Casimir inequalities for a spin-½ Heisenberg branched chain with six sites and one pendant spin per cell

Each cell n ∈ ℤ has spins aₙ, bₙ, cₙ, dₙ, fₙ and gₙ of length ½ (ħ = 1), and

H = Σₙ [2 (aₙ·bₙ + aₙ·cₙ + gₙ·aₙ₊₁ + cₙ·dₙ + fₙ·gₙ) + dₙ·fₙ].

Bound the ground-state energy per cell, e, in exact rationals by adding angular momenta.

Bounds and percentage ranges are rounded outwards (lower ends down, upper ends up). The gap and percentages come from the printed bounds.

Averaged over n, let x = ⟨aₙ·bₙ⟩, y = ⟨aₙ·cₙ + gₙ·aₙ₊₁⟩/2, z = ⟨cₙ·dₙ + fₙ·gₙ⟩/2 and u = ⟨dₙ·fₙ⟩, so that e = 2x + 4y + 4z + u. A block here is two groups of spins, with one coupling inside each and one between them. The pairs in a group of total length A add up to [A(A + 1) − Σs(s + 1)]/2, and groups of lengths A ≥ B have a scalar product in [−B(A + 1), AB]. A block's lowest level, averaged over its images under the lattice's symmetries, is a linear inequality on the means, and a linear program combines these.

Single bonds give x ≥ −3/4, y ≥ −3/4, z ≥ −3/4 and u ≥ −3/4, so e ≥ −3/2 − 3 − 3 − 3/4 = −33/4 = −8.25.

Blocks of three spins:
- a₁·(b₁ + c₁) ≥ −½×(1 + 1), so x + y ≥ −1 (the last optimum had −3/2).
- g₁·(f₁ + a₂) ≥ −½×(1 + 1), so y + z ≥ −1 (was −3/2).
- d₁·(c₁ + f₁) ≥ −½×(1 + 1), so z + u ≥ −1 (was −3/2).
Then e = 2(x + y) + 2(y + z) + z + (z + u) ≥ −2 − 2 − 3/4 − 1 = −23/4 = −5.75. An optimal point is x = −3/4, y = −1/4, z = −3/4, u = −1/4. Such blocks of four, five or six gain nothing in x, y, z and u alone.

All two-group blocks of up to six among seven consecutive spins (ordered a₁, b₁, c₁, d₁, f₁, g₁, a₂, …), with 22 unknowns, stay at −23/4.

From above, take products of blocks in which two groups at full length are coupled to their least total spin. The projection theorem gives the moments, and a bond between blocks has their product. Periods of 1 and 2 cells were searched.
- Single spins, repeated every two cells: point a₁, d₁, g₁, b₂, c₂, f₂ up and b₁, c₁, f₁, a₂, d₂, g₂ down. Then x = −1/4, y = −1/4, z = −1/4 and u = −1/4, so e ≤ −11/4 = −2.75.
- Pairs, repeated every cell: couple a₁ with b₁ to a singlet, so that ⟨a₁·b₁⟩ = −3/4; likewise c₁ with d₁; likewise f₁ with g₁. Then x = −3/4, y = 0, z = −3/4 and u = 0, so e ≤ −9/2 = −4.5.
- Up to five spins: nothing lower was found.

Numerically, locally translation-invariant density matrices on 11 spins certify e ≥ −5.0156 (0.7 s for the best cluster tried), and a matrix-product state of bond dimension 32 certifies e ≤ −5.0127 (0.7 s). The gap between the rational bounds −23/4 and −9/2 is 1.25, about 25% of |e| ≈ 5.0127. By the numerical bounds, the rational lower bound's own error is 58 to 59% of that gap.

The matrix-product state has x = −0.625, y = −0.240, z = −0.667 and u = −0.135 (uncertified). Its excess over −23/4 is the sum of each inequality's slack times its multiplier:

inequality | slack | multiplier | product
x + y ≥ −1 | 0.135 | 2 | 0.270
y + z ≥ −1 | 0.093 | 2 | 0.186
z ≥ −3/4 | 0.083 | 1 | 0.083
z + u ≥ −1 | 0.198 | 1 | 0.198

These products, from the rounded means, add up to 0.737.

With coupling J on the u bonds, e = 2x + 4y + 4z + Ju. Other blocks then matter too:
- a₂·(g₁ + b₂ + c₂) ≥ −½×(3/2 + 1), so x + 2y ≥ −5/4.

J | optimal x, y, z, u | e ≥
0 to 4 | −3/4, −1/4, −3/4, −1/4 | −11/2 − (1/4)J
4 to 8 | −3/4, −1/4, −1/4, −3/4 | −7/2 − (3/4)J